# Completing a square for each off-diagonal term: one Na–N σ bond and two unpaired electrons of NaN at 2.75 Å

NaN, with its nuclei 2.75 Å apart along z. We keep 4 electrons in 4 localized ROHF/cc-pVTZ orbitals of the triplet, and freeze the other 14. Filled in the mean field: 1 = σ(Na–N). Half filled: 2 = px(N), 3 = py(N). Empty: 4 = σ*(Na–N). Only the repulsion integrals that round to at least 40 millihartree in size are kept, and the mean field of the others is included in h.

H = Σ h_pq E_pq + ½ Σ (pq|rs) (E_pq E_rs − δ_qr E_ps), where E_pq = a†_p↑ a_q↑ + a†_p↓ a_q↓. It is defined by these rounded integrals, in units of 5 millihartree, with h_pq = h_qp and (pq|rs) = (qp|rs) = (rs|pq). Any others are zero.
h11 = −397, h22 = −388, h33 = −388, h44 = −198, h14 = 82
(11|11) = 119, (11|22) = 106, (11|33) = 106, (11|44) = 61, (22|22) = 129, (22|33) = 116, (22|44) = 56, (33|33) = 129, (33|44) = 56, (44|44) = 46
(12|12) = 10, (13|13) = 10, (14|14) = 14
(11|14) = −27, (22|14) = −27, (33|14) = −27

Proved bounds are rounded outwards, the gaps between them come from the printed numbers, and a number after “at most” is rounded up. Means, estimates and other approximate numbers below are rounded one at a time, so a list of them can miss its exact total in the last digit, and one that shows as zero may just be small. The bounds and gains that are used to compare choices come from unrounded coefficients, so a proof with rounded ones can differ from them. Choices that are combined are tuned again together, so their gains do not simply add.

The aim is to bound the lowest energy E with three up and one down electron from below, by using the Cauchy–Schwarz inequality to trade every term that moves electrons for terms that only count them.

## A trial state

H is small enough to diagonalize numerically, so we use the ground state and its energy to choose a short trial state, allowing up to nine configurations and 30 determinants in all. For an upper bound, mix these configurations, where |2↑↑0⟩ means a†_1↑ a†_1↓ a†_2↑ a†_3↑ acting on the vacuum, and so on:
φ1 = |2↑↑0⟩
φ2 = |0↑↑2⟩
φ3 = |↑↑↑↓⟩ − |↓↑↑↑⟩
The determinant |2↑↑0⟩ has the energy −2·397 − 388 − 388 + 119 + 2·106 + 2·106 + 116 − 10 − 10 = −931. By the Slater–Condon rules, the lower triangle of ⟨φi|H + 931|φj⟩ is
φ1: 0
φ2: 14, 145
φ3: 2, 56, 130
Take ψ = 100 φ1 − 11 φ2 + 3 φ3. Then ⟨ψ|H + 931|ψ⟩ = −14581 and ⟨ψ|ψ⟩ = 10139, so E ≤ −931 − 14581/10139 ≤ −932.43.

## The terms to pay for

Write a1 = a_1↑ and b1 = a_1↓, x1 = a1†a1 and y1 = b1†b1 for their occupations, x1′ = 1 − x1, and so on. Let D be the part of H that is diagonal in these occupations. Measured from −931, D has the values
|2↑↑0⟩ 0, |↑2↑0⟩ 29, |↑↑20⟩ 29, |2↑0↑⟩ 36, |20↑↑⟩ 36, |↑↓↑↑⟩ 37, |↑↑↓↑⟩ 37, |↑↑↑↓⟩ 41, |↑20↑⟩ 50, |↑02↑⟩ 50, |↓↑↑↑⟩ 61, |02↑↑⟩ 98, |0↑2↑⟩ 98, |↑↑02⟩ 112, |↑0↑2⟩ 112, |0↑↑2⟩ 145

The amplitude of a single hop can depend on the other occupations. Wherever the hop can act, we can rewrite it by using x + x′ = 1 and the fixed numbers of electrons: the x′ add up to 1 and the y add up to 1. We choose the form whose pieces will be cheapest, which usually means factors that are rarely 1 in ψ:
a4†a1: 82 − 27 y1 − 27 x2 − 27 y2 − 27 x3 − 27 y3 becomes y1 + y2 + y3 + 28 y4
b4†b1: 82 − 27 x1 − 27 x2 − 27 y2 − 27 x3 − 27 y3 becomes 28 x1′ + 28 x2′ + 28 x3′ + x4′

The rest of H is then Σ t (X + X†), with these terms.

| term | X | t | 2t ⟨X⟩ in ψ |
| --- | --- | --- | --- |
| 1 | a1†b2†b1a2 | 10 | 0.00 |
| 2 | a1†b3†b1a3 | 10 | 0.00 |
| 3 | a1†b4†b1a4 | 14 | 0.02 |
| 4 | a2†b2†b1a1 | 10 | 0.00 |
| 5 | a3†b3†b1a1 | 10 | 0.00 |
| 6 | a4†b4†b1a1 | 14 | −3.04 |
| 7 | y1a4†a1 | 1 | 0.06 |
| 8 | y2a4†a1 | 1 | 0.00 |
| 9 | y3a4†a1 | 1 | 0.00 |
| 10 | y4a4†a1 | 28 | −0.18 |
| 11 | x1′b4†b1 | 28 | −0.18 |
| 12 | x2′b4†b1 | 28 | 0.00 |
| 13 | x3′b4†b1 | 28 | 0.00 |
| 14 | x4′b4†b1 | 1 | 0.06 |

## Choosing how to factor each term

If X = ±A†B, and α and β are positive with αβ ≥ t², then
α A†A + β B†B + t (X + X†) = (αA ± tB)†(αA ± tB)/α + (β − t²/α) B†B ≥ 0.
So the term can be traded for −α A†A − β B†B, which is diagonal. In a state where these two have the means p and q, the best ratio is α/β = q/p, and the trade costs 2|t| √(pq). We want the factoring with the smallest pq, among those with at most two fermion operators in each factor. To estimate p and q, use ψ, adding 0.001 to the probability of every determinant, without normalizing again, so that none is free.

Term 3, a1†b4†b1a4:
(b4a1)†(b1a4): ⟨x1y4⟩ ≈ 0.004 and ⟨x4y1⟩ ≈ 0.004, which costs about 0.11
−(b1†a1)†(b4†a4): ⟨x1y1′⟩ ≈ 0.010 and ⟨x4y4′⟩ ≈ 0.010, which costs about 0.28
(a4†a1)†(b4†b1): ⟨x1x4′⟩ ≈ 0.991 and ⟨y1y4′⟩ ≈ 0.991, which costs about 27.75
(b1†b4)†(a1†a4): ⟨y1′y4⟩ ≈ 0.0168 and ⟨x1′x4⟩ ≈ 0.0168, which costs about 0.47
−(a4†b4)†(a1†b1): ⟨x4′y4⟩ ≈ 0.0019 and ⟨x1′y1⟩ ≈ 0.0019, which costs about 0.05
(a4†b1†)†(a1†b4†): ⟨x4′y1′⟩ ≈ 0.004 and ⟨x1′y4′⟩ ≈ 0.004, which costs about 0.11
Take −(a4†b4)†(a1†b1).

Term 6, a4†b4†b1a1:
(b4a4)†(b1a1): ⟨x4y4⟩ ≈ 0.0149 and ⟨x1y1⟩ ≈ 0.9893, which costs about 3.40
−(b1†a4)†(b4†a1): ⟨x4y1′⟩ ≈ 0.0209 and ⟨x1y4′⟩ ≈ 0.9953, which costs about 4.04
(a1†a4)†(b4†b1): ⟨x1′x4⟩ ≈ 0.01682 and ⟨y1y4′⟩ ≈ 0.99118, which costs about 3.62
(b1†b4)†(a4†a1): ⟨y1′y4⟩ ≈ 0.01682 and ⟨x1x4′⟩ ≈ 0.99118, which costs about 3.62
−(a1†b4)†(a4†b1): ⟨x1′y4⟩ ≈ 0.0129 and ⟨x4′y1⟩ ≈ 0.9873, which costs about 3.16
(a1†b1†)†(a4†b4†): ⟨x1′y1′⟩ ≈ 0.0149 and ⟨x4′y4′⟩ ≈ 0.9893, which costs about 3.40
Take −(a1†b4)†(a4†b1).

Term 10, y4a4†a1:
(b4a4)†(b4a1): ⟨x4y4⟩ ≈ 0.015 and ⟨x1y4⟩ ≈ 0.004, which costs about 0.43
−(a1†b4)†(a4†b4): ⟨x1′y4⟩ ≈ 0.0129 and ⟨x4′y4⟩ ≈ 0.0019, which costs about 0.28
(y4)†(a4†a1): ⟨y4⟩ ≈ 0.0168 and ⟨x1x4′⟩ ≈ 0.9912, which costs about 7.23
(a1†a4)†(y4): ⟨x1′x4⟩ ≈ 0.0168 and ⟨y4⟩ ≈ 0.0168, which costs about 0.94
Take −(a1†b4)†(a4†b4).

Term 12, x2′b4†b1:
(a2†b4)†(a2†b1): ⟨x2′y4⟩ ≈ 0.001 and ⟨x2′y1⟩ ≈ 0.001, which costs about 0.06
−(a2†b1†)†(a2†b4†): ⟨x2′y1′⟩ ≈ 0.003 and ⟨x2′y4′⟩ ≈ 0.003, which costs about 0.17
(x2′)†(b4†b1): ⟨x2′⟩ ≈ 0.004 and ⟨y1y4′⟩ ≈ 0.991, which costs about 3.53
(b1†b4)†(x2′): ⟨y1′y4⟩ ≈ 0.017 and ⟨x2′⟩ ≈ 0.004, which costs about 0.46
Take (a2†b4)†(a2†b1).

## Balancing the squares

Factor the other terms by the same rule. The bound will be the lowest value of what is left of D, so no determinant may be lowered too far. Each proof is tuned with a small margin for rounding and a slight preference for small α and β, which can lower its bound a little. With the ratios that suit ψ, |↑↑↑↓⟩ would be left at about −69.2. Shifting the ratios numerically, to make the lowest value as high as possible, gives these.

| term | t | X | α A†A | β B†B | slack in ψ |
| --- | --- | --- | --- | --- | --- |
| 1 | 10 | −(a2†b2)†(a1†b1) | 39.2 x2′y2 | 2.56 x1′y1 | 0.00 |
| 2 | 10 | −(a3†b3)†(a1†b1) | 39.2 x3′y3 | 2.56 x1′y1 | 0.00 |
| 3 | 14 | −(a4†b4)†(a1†b1) | 11.14 x4′y4 | 17.6 x1′y1 | 0.05 |
| 4 | 10 | −(a1†b2)†(a2†b1) | 10 x1′y2 | 10 x2′y1 | 0.00 |
| 5 | 10 | −(a1†b3)†(a3†b1) | 10 x1′y3 | 10 x3′y1 | 0.00 |
| 6 | 14 | −(a1†b4)†(a4†b1) | 92.8 x1′y4 | 2.12 x4′y1 | 0.16 |
| 7 | 1 | −(a1†b1)†(a4†b1) | 7.7 x1′y1 | 0.13 x4′y1 | 0.19 |
| 8 | 1 | −(a1†b2)†(a4†b2) | x1′y2 | x4′y2 | 0.00 |
| 9 | 1 | −(a1†b3)†(a4†b3) | x1′y3 | x4′y3 | 0.00 |
| 10 | 28 | −(a1†b4)†(a4†b4) | 30.1 x1′y4 | 26.05 x4′y4 | 0.20 |
| 11 | 28 | (a1†b4)†(a1†b1) | 23.98 x1′y4 | 32.7 x1′y1 | 0.13 |
| 12 | 28 | (a2†b4)†(a2†b1) | 28 x2′y4 | 28 x2′y1 | 0.00 |
| 13 | 28 | (a3†b4)†(a3†b1) | 28 x3′y4 | 28 x3′y1 | 0.00 |
| 14 | 1 | (a4†b4)†(a4†b1) | 6.1 x4′y4 | 0.17 x4′y1 | 0.23 |

What is left of D is
|2↑↑0⟩ −2.42, |↑2↑0⟩ 28, |↑↑20⟩ 28, |2↑0↑⟩ −2, |20↑↑⟩ −2, |↑↓↑↑⟩ −2.2, |↑↑↓↑⟩ −2.2, |↑↑↑↓⟩ −2.29, |↑20↑⟩ 50, |↑02↑⟩ 50, |↓↑↑↑⟩ −2.12, |02↑↑⟩ 87, |0↑2↑⟩ 87, |↑↑02⟩ 84, |↑0↑2⟩ 84, |0↑↑2⟩ −1.88
Its lowest value gives E ≥ −931 − 2.42 = −933.42. That is at most 0.99 below the upper bound. The slacks in the table account for 0.96, and determinants that are left above the lowest for 0.01. Rounding accounts for the remaining 0.02.

## Looking for better squares

No ratios can do much better with these squares, because they can't rule out a mixture of determinants with about these probabilities, in which the terms lower the energy by as much as the squares allow:
|2↑↑0⟩ 0.937, |↑↓↑↑⟩ 0.00099, |↑↑↓↑⟩ 0.00099, |↑↑↑↓⟩ 0.024, |↓↑↑↑⟩ 0.015, |0↑↑2⟩ 0.021
These are rounded, and any under 0.000001 are left out, so they may not add up to exactly 1.

A new square can help only if it rules that mixture out.
- Another factoring can help only if its pq is smaller for the mixture.
- Putting 1 = a†a + aa† between A† and B, for any spin orbital, gives factors with one more fermion operator, which lower fewer determinants.
- A square of two products lets its term lower the energy, whatever its sign in ψ. If the term doesn't really lower the energy, add a third product that cancels the other two on ψ. Its cross terms change other terms' coefficients.

For each term, we scan all the other factorings, and all the ways to insert 1 just once in its present factoring, to find which cost least for the mixture. We also scan the terms' factors for a third product that cancels well. The candidates are the most promising few of each kind, judged by their costs and by the terms' signs in ψ.

With the best unrounded ratios, the squares so far give about −933.39. Here are the candidates that the scan picks, with costs from the unrounded probabilities, and each with the rise from that when all the ratios are balanced again (computed, not proved).
1. Factor some of term 3 as (b4a1)†(b1a4). Its cost for the mixture goes from 0.54 to 0.54. Rise: 0.00.
2. Square a4†b4 − a1†b1 − 0.55 a1†b4 for term 3. That term's full cost for the mixture is 0.54, and it contributes 0.02 in ψ. Rise: 0.40.
3. Factor some of term 4 as (b2a2)†(b1a1). Its cost for the mixture goes from 0.00 to 0.00. Rise: 0.00.
4. Square a1†b4 − a4†b4 + 2.7 a1†b1 for term 10. That term's full cost for the mixture is 1.27, and it contributes −0.18 in ψ. Rise: 0.34.
5. Square a1†b4 + a1†b1 − 0.08 a4†b1 for term 11. That term's full cost for the mixture is 1.00, and it contributes −0.18 in ψ. Rise: 0.39.
We add them in turn, largest rise first, and keep up to four that each gain more than 0.03 plus 6% of the gap to the upper bound, both alone and on top of those already kept. If together they close less than 15% of that gap, we keep none.
Take candidates 2 and 5, for a bound of about −932.77.

We scan again, and try three candidates, but none adds enough to keep. The best would raise the bound by about 0.05 (computed, not proved).

## The improved proof

With |A|² = A†A, subtract
14|a4†b4 − a1†b1 − 0.55 a1†b4|², which takes 14 x4′y4 + 14 x1′y1 + 4.235 x1′y4 from D
20.3|a1†b4 + a1†b1 − 0.08 a4†b1|², which takes 20.3 x1′y4 + 20.3 x1′y1 + 0.12992 x4′y1 from D
That leaves t = 0 for term 3, t = 12.376 for term 6, t = −0.624 for term 7, t = 20.3 for term 10 and t = 0 for term 11.

| term | t | X | α A†A | β B†B | slack in ψ |
| --- | --- | --- | --- | --- | --- |
| 1 | 10 | −(a2†b2)†(a1†b1) | 28.7 x2′y2 | 3.49 x1′y1 | 0.00 |
| 2 | 10 | −(a3†b3)†(a1†b1) | 28.7 x3′y3 | 3.49 x1′y1 | 0.00 |
| 4 | 10 | −(a1†b2)†(a2†b1) | 10 x1′y2 | 10 x2′y1 | 0.00 |
| 5 | 10 | −(a1†b3)†(a3†b1) | 10 x1′y3 | 10 x3′y1 | 0.00 |
| 6 | 12.376 | −(a1†b4)†(a4†b1) | 101 x1′y4 | 1.52 x4′y1 | 0.02 |
| 7 | −0.624 | −(a1†b1)†(a4†b1) | 21 x1′y1 | 0.02 x4′y1 | 0.00 |
| 8 | 1 | −(a1†b2)†(a4†b2) | x1′y2 | x4′y2 | 0.00 |
| 9 | 1 | −(a1†b3)†(a4†b3) | x1′y3 | x4′y3 | 0.00 |
| 10 | 20.3 | −(a1†b4)†(a4†b4) | 20.21 x1′y4 | 20.4 x4′y4 | 0.13 |
| 12 | 28 | (a2†b4)†(a2†b1) | 28.2 x2′y4 | 27.81 x2′y1 | 0.00 |
| 13 | 28 | (a3†b4)†(a3†b1) | 28.2 x3′y4 | 27.81 x3′y1 | 0.00 |
| 14 | 1 | (a4†b4)†(a4†b1) | 8.2 x4′y4 | 0.13 x4′y1 | 0.19 |

What is left of D is
|2↑↑0⟩ −1.79992, |↑2↑0⟩ 28, |↑↑20⟩ 28, |2↑0↑⟩ −1.81, |20↑↑⟩ −1.81, |↑↓↑↑⟩ 8.3, |↑↑↓↑⟩ 8.3, |↑↑↑↓⟩ −1.6, |↑20↑⟩ 50, |↑02↑⟩ 50, |↓↑↑↑⟩ −1.28, |02↑↑⟩ 87, |0↑2↑⟩ 87, |↑↑02⟩ 83.8, |↑0↑2⟩ 83.8, |0↑↑2⟩ −0.745
Its lowest value gives E ≥ −931 − 1.81 = −932.81. That is at most 0.38 below the upper bound. The slacks in the table account for 0.34, the squares of three products for 0.00, and determinants that are left above the lowest for 0.02. Rounding accounts for the remaining 0.02.

## Result

So −932.81 ≤ E ≤ −932.43 is proved for this Hamiltonian. The window is 0.38 wide (about 1.9 millihartree), against the 1.43 by which the upper bound lies below the lowest determinant. Diagonalizing in floating point gives E ≈ −932.45, which isn't part of the proof.

# The same method for one Na–N σ bond and two unpaired electrons of NaN at 3.90 Å

NaN, with its nuclei 3.90 Å apart along z. We keep 4 electrons in 4 localized ROHF/cc-pVTZ orbitals of the triplet, and freeze the other 14. Filled in the mean field: 1 = σ(Na–N). Half filled: 2 = px(N), 3 = py(N). Empty: 4 = σ*(Na–N). Only the repulsion integrals that round to at least 20 millihartree in size are kept, and the mean field of the others is included in h.

H = Σ h_pq E_pq + ½ Σ (pq|rs) (E_pq E_rs − δ_qr E_ps), where E_pq = a†_p↑ a_q↑ + a†_p↓ a_q↓. It is defined by these rounded integrals, in units of 5 millihartree, with h_pq = h_qp and (pq|rs) = (qp|rs) = (rs|pq). Any others are zero.
h11 = −327, h22 = −375, h33 = −375, h44 = −189, h14 = 98
(11|11) = 93, (11|22) = 97, (11|33) = 97, (11|44) = 55, (22|22) = 133, (22|33) = 120, (22|44) = 54, (33|33) = 133, (33|44) = 54, (44|44) = 47
(12|12) = 6, (13|13) = 6, (14|14) = 19, (23|23) = 7
(11|14) = −28, (22|14) = −35, (33|14) = −35, (44|14) = −6

The aim is to bound the lowest energy E with three up and one down electron from below, by using the Cauchy–Schwarz inequality to trade every term that moves electrons for terms that only count them.

## A trial state

H is small enough to diagonalize numerically, so we use the ground state and its energy to choose a short trial state, allowing up to nine configurations and 30 determinants in all. For an upper bound, mix these configurations, where |2↑↑0⟩ means a†_1↑ a†_1↓ a†_2↑ a†_3↑ acting on the vacuum, and so on:
φ1 = |2↑↑0⟩
φ2 = |0↑↑2⟩
φ3 = 2|↑↑↑↓⟩ − |↑↓↑↑⟩ − |↓↑↑↑⟩
The determinant |2↑↑0⟩ has the energy −2·327 − 375 − 375 + 93 + 2·97 + 2·97 + 120 − 6 − 6 − 7 = −822. By the Slater–Condon rules, the lower triangle of ⟨φi|H + 822|φj⟩ is
φ1: 0
φ2: 19, 70
φ3: 0, 66, 154
Take ψ = 50 φ1 − 18 φ2 + 6 φ3. Then ⟨ψ|H + 822|ψ⟩ = −20232 and ⟨ψ|ψ⟩ = 3040, so E ≤ −822 − 20232/3040 ≤ −828.65.

## The terms to pay for

Measured from −822, D has the values
|2↑↑0⟩ 0, |↑↓↑↑⟩ 8, |↑↑↓↑⟩ 8, |↑↑↑↓⟩ 14, |↑2↑0⟩ 15, |↑↑20⟩ 15, |↑20↑⟩ 21, |↑02↑⟩ 21, |↓↑↑↑⟩ 26, |2↑0↑⟩ 30, |20↑↑⟩ 30, |02↑↑⟩ 36, |0↑2↑⟩ 36, |0↑↑2⟩ 70, |↑↑02⟩ 79, |↑0↑2⟩ 79

The amplitude of a single hop can depend on the other occupations. Wherever the hop can act, we can rewrite it by using x + x′ = 1 and the fixed numbers of electrons: the x′ add up to 1 and the y add up to 1. We choose the form whose pieces will be cheapest, which usually means factors that are rarely 1 in ψ:
a4†a1: 98 − 28 y1 − 35 x2 − 35 y2 − 35 x3 − 35 y3 − 6 y4 becomes −7 y2 − 7 y3 + 22 y4
b4†b1: 98 − 28 x1 − 35 x2 − 35 y2 − 35 x3 − 35 y3 − 6 x4 becomes 22 x1′ + 29 x2′ + 29 x3′

The rest of H is then Σ t (X + X†), with these terms.

| term | X | t | 2t ⟨X⟩ in ψ |
| --- | --- | --- | --- |
| 1 | a1†b2†b1a2 | 6 | −0.14 |
| 2 | a1†b3†b1a3 | 6 | 0.00 |
| 3 | a1†b4†b1a4 | 19 | 0.90 |
| 4 | a2†b2†b1a1 | 6 | 0.00 |
| 5 | a2†b3†b2a3 | 7 | 0.00 |
| 6 | a3†b3†b1a1 | 6 | 0.00 |
| 7 | a3†b3†b2a2 | 7 | 0.00 |
| 8 | a4†b4†b1a1 | 19 | −11.25 |
| 9 | y2a4†a1 | −7 | 0.00 |
| 10 | y3a4†a1 | −7 | 0.00 |
| 11 | y4a4†a1 | 22 | −3.13 |
| 12 | x1′b4†b1 | 22 | −1.56 |
| 13 | x2′b4†b1 | 29 | 0.00 |
| 14 | x3′b4†b1 | 29 | 0.00 |

## Choosing how to factor each term

Term 8, a4†b4†b1a1:
(b4a4)†(b1a1): ⟨x4y4⟩ ≈ 0.1096 and ⟨x1y1⟩ ≈ 0.8254, which costs about 11.43
−(b1†a4)†(b4†a1): ⟨x4y1′⟩ ≈ 0.12742 and ⟨x1y4′⟩ ≈ 0.84321, which costs about 12.46
(a1†a4)†(b4†b1): ⟨x1′x4⟩ ≈ 0.1224 and ⟨y1y4′⟩ ≈ 0.8382, which costs about 12.17
(b1†b4)†(a4†a1): ⟨y1′y4⟩ ≈ 0.158 and ⟨x1x4′⟩ ≈ 0.874, which costs about 14.12
−(a1†b4)†(a4†b1): ⟨x1′y4⟩ ≈ 0.1076 and ⟨x4′y1⟩ ≈ 0.8234, which costs about 11.31
(a1†b1†)†(a4†b4†): ⟨x1′y1′⟩ ≈ 0.1096 and ⟨x4′y4′⟩ ≈ 0.8254, which costs about 11.43
Take −(a1†b4)†(a4†b1).

Term 11, y4a4†a1:
(b4a4)†(b4a1): ⟨x4y4⟩ ≈ 0.1096 and ⟨x1y4⟩ ≈ 0.0504, which costs about 3.27
−(a1†b4)†(a4†b4): ⟨x1′y4⟩ ≈ 0.108 and ⟨x4′y4⟩ ≈ 0.048, which costs about 3.17
(y4)†(a4†a1): ⟨y4⟩ ≈ 0.158 and ⟨x1x4′⟩ ≈ 0.874, which costs about 16.35
(a1†a4)†(y4): ⟨x1′x4⟩ ≈ 0.1224 and ⟨y4⟩ ≈ 0.1579, which costs about 6.12
Take −(a1†b4)†(a4†b4).

Term 12, x1′b4†b1:
(a1†b4)†(a1†b1): ⟨x1′y4⟩ ≈ 0.10758 and ⟨x1′y1⟩ ≈ 0.01284, which costs about 1.64
−(a1†b1†)†(a1†b4†): ⟨x1′y1′⟩ ≈ 0.1096 and ⟨x1′y4′⟩ ≈ 0.0148, which costs about 1.77
(x1′)†(b4†b1): ⟨x1′⟩ ≈ 0.1224 and ⟨y1y4′⟩ ≈ 0.8382, which costs about 14.09
(b1†b4)†(x1′): ⟨y1′y4⟩ ≈ 0.1579 and ⟨x1′⟩ ≈ 0.1224, which costs about 6.12
Take (a1†b4)†(a1†b1).

Term 13, x2′b4†b1:
(a2†b4)†(a2†b1): ⟨x2′y4⟩ ≈ 0.001 and ⟨x2′y1⟩ ≈ 0.001, which costs about 0.06
−(a2†b1†)†(a2†b4†): ⟨x2′y1′⟩ ≈ 0.0148 and ⟨x2′y4′⟩ ≈ 0.0148, which costs about 0.86
(x2′)†(b4†b1): ⟨x2′⟩ ≈ 0.01584 and ⟨y1y4′⟩ ≈ 0.83821, which costs about 6.68
(b1†b4)†(x2′): ⟨y1′y4⟩ ≈ 0.1579 and ⟨x2′⟩ ≈ 0.0158, which costs about 2.90
Take (a2†b4)†(a2†b1).

## Balancing the squares

Factor the other terms by the same rule. With the ratios that suit ψ, |↓↑↑↑⟩ would be left at about −82.2. Shifting the ratios numerically, to make the lowest value as high as possible, gives these.

| term | t | X | α A†A | β B†B | slack in ψ |
| --- | --- | --- | --- | --- | --- |
| 1 | 6 | −(a2†b2)†(a1†b1) | 17.4 x2′y2 | 2.07 x1′y1 | 0.09 |
| 2 | 6 | −(a3†b3)†(a1†b1) | 17.4 x3′y3 | 2.07 x1′y1 | 0.02 |
| 3 | 19 | −(a4†b4)†(a1†b1) | 16.41 x4′y4 | 22 x1′y1 | 1.94 |
| 4 | 6 | −(a1†b2)†(a2†b1) | 6 x1′y2 | 6 x2′y1 | 0.00 |
| 5 | 7 | −(a3†b3)†(a2†b2) | 7 x3′y3 | 7 x2′y2 | 0.08 |
| 6 | 6 | −(a1†b3)†(a3†b1) | 6 x1′y3 | 6 x3′y1 | 0.00 |
| 7 | 7 | −(a2†b3)†(a3†b2) | 7 x2′y3 | 7 x3′y2 | 0.00 |
| 8 | 19 | −(a1†b4)†(a4†b1) | 21.9 x1′y4 | 16.49 x4′y1 | 4.64 |
| 9 | −7 | −(a1†b2)†(a4†b2) | 7 x1′y2 | 7 x4′y2 | 0.00 |
| 10 | −7 | −(a1†b3)†(a4†b3) | 7 x1′y3 | 7 x4′y3 | 0.00 |
| 11 | 22 | −(a1†b4)†(a4†b4) | 34.5 x1′y4 | 14.03 x4′y4 | 1.22 |
| 12 | 22 | (a1†b4)†(a1†b1) | 29.7 x1′y4 | 16.3 x1′y1 | 1.80 |
| 13 | 29 | (a2†b4)†(a2†b1) | 29 x2′y4 | 29 x2′y1 | 0.00 |
| 14 | 29 | (a3†b4)†(a3†b1) | 29 x3′y4 | 29 x3′y1 | 0.00 |

What is left of D is
|2↑↑0⟩ −16.49, |↑↓↑↑⟩ −16.4, |↑↑↓↑⟩ −16.4, |↑↑↑↓⟩ −16.44, |↑2↑0⟩ 8, |↑↑20⟩ 8, |↑20↑⟩ 14, |↑02↑⟩ 14, |↓↑↑↑⟩ −16.44, |2↑0↑⟩ −5, |20↑↑⟩ −5, |02↑↑⟩ 23, |0↑2↑⟩ 23, |0↑↑2⟩ −16.1, |↑↑02⟩ 50, |↑0↑2⟩ 50
Its lowest value gives E ≥ −822 − 16.49 = −838.49. That is at most 9.84 below the upper bound. The slacks in the table account for 9.79, and determinants that are left above the lowest for 0.05.

## Looking for better squares

No ratios can do much better with these squares, because they can't rule out a mixture of determinants with about these probabilities, in which the terms lower the energy by as much as the squares allow:
|2↑↑0⟩ 0.190, |↑↓↑↑⟩ 0.031, |↑↑↓↑⟩ 0.031, |↑↑↑↓⟩ 0.348, |↓↑↑↑⟩ 0.259, |0↑↑2⟩ 0.141
These are rounded, and any under 0.000001 are left out, so they may not add up to exactly 1.

With the best unrounded ratios, the squares so far give about −838.40. Here are the candidates that the scan picks, with costs from the unrounded probabilities, and each with the rise from that when all the ratios are balanced again (computed, not proved).
1. Factor some of term 3 as (b4a1)†(b1a4). Its cost for the mixture goes from 11.42 to 11.42. Rise: 0.00.
2. Square a4†b4 − a1†b1 − a1†b4 for term 3. That term's full cost for the mixture is 11.42, and it contributes 0.90 in ψ. Rise: 9.41.
3. Factor some of term 5 as (b3a2)†(b2a3). Its cost for the mixture goes from 0.43 to 0.43. Rise: 0.00.
4. Square a1†b4 − a4†b4 + a1†b1 for term 11. That term's full cost for the mixture is 9.76, and it contributes −3.13 in ψ. Rise: 9.41.
5. Square a1†b4 + a1†b1 − a4†b4 for term 12. That term's full cost for the mixture is 8.42, and it contributes −1.56 in ψ. Rise: 9.41.
Take candidate 2, for a bound of about −828.99.

We scan again, and try five candidates, but none raises the bound by as much as 0.01 (computed, not proved).

## The improved proof

With |A|² = A†A, subtract
19|a4†b4 − a1†b1 − a1†b4|², which takes 19 x4′y4 + 19 x1′y1 + 19 x1′y4 from D
That leaves t = 0 for term 3, t = 3 for term 11 and t = 3 for term 12.

| term | t | X | α A†A | β B†B | slack in ψ |
| --- | --- | --- | --- | --- | --- |
| 1 | 6 | −(a2†b2)†(a1†b1) | 7.99 x2′y2 | 4.51 x1′y1 | 0.01 |
| 2 | 6 | −(a3†b3)†(a1†b1) | 7.99 x3′y3 | 4.51 x1′y1 | 0.05 |
| 4 | 6 | −(a1†b2)†(a2†b1) | 6 x1′y2 | 6 x2′y1 | 0.00 |
| 5 | 7 | −(a3†b3)†(a2†b2) | 7 x3′y3 | 7 x2′y2 | 0.08 |
| 6 | 6 | −(a1†b3)†(a3†b1) | 6 x1′y3 | 6 x3′y1 | 0.00 |
| 7 | 7 | −(a2†b3)†(a3†b2) | 7 x2′y3 | 7 x3′y2 | 0.00 |
| 8 | 19 | −(a1†b4)†(a4†b1) | 51.4 x1′y4 | 7.03 x4′y1 | 0.01 |
| 9 | −7 | −(a1†b2)†(a4†b2) | 7 x1′y2 | 7 x4′y2 | 0.00 |
| 10 | −7 | −(a1†b3)†(a4†b3) | 7 x1′y3 | 7 x4′y3 | 0.00 |
| 11 | 3 | −(a1†b4)†(a4†b4) | 4.55 x1′y4 | 1.98 x4′y4 | 0.15 |
| 12 | 3 | (a1†b4)†(a1†b1) | 1.83 x1′y4 | 4.93 x1′y1 | 0.04 |
| 13 | 29 | (a2†b4)†(a2†b1) | 29 x2′y4 | 29 x2′y1 | 0.00 |
| 14 | 29 | (a3†b4)†(a3†b1) | 29 x3′y4 | 29 x3′y1 | 0.00 |

What is left of D is
|2↑↑0⟩ −7.03, |↑↓↑↑⟩ −6.99, |↑↑↓↑⟩ −6.99, |↑↑↑↓⟩ −6.98, |↑2↑0⟩ 8, |↑↑20⟩ 8, |↑20↑⟩ 14, |↑02↑⟩ 14, |↓↑↑↑⟩ −6.95, |2↑0↑⟩ −5, |20↑↑⟩ −5, |02↑↑⟩ 23, |0↑2↑⟩ 23, |0↑↑2⟩ −6.78, |↑↑02⟩ 50, |↑0↑2⟩ 50
Its lowest value gives E ≥ −822 − 7.03 = −829.03. That is at most 0.38 below the upper bound. The slacks in the table account for 0.34, the squares of three products for 0.00, and determinants that are left above the lowest for 0.03. Rounding accounts for the remaining 0.01.

## Result

So −829.03 ≤ E ≤ −828.65 is proved for this Hamiltonian. The window is 0.38 wide (about 1.9 millihartree), against the 6.65 by which the upper bound lies below the lowest determinant. Diagonalizing in floating point gives E ≈ −828.81, which isn't part of the proof.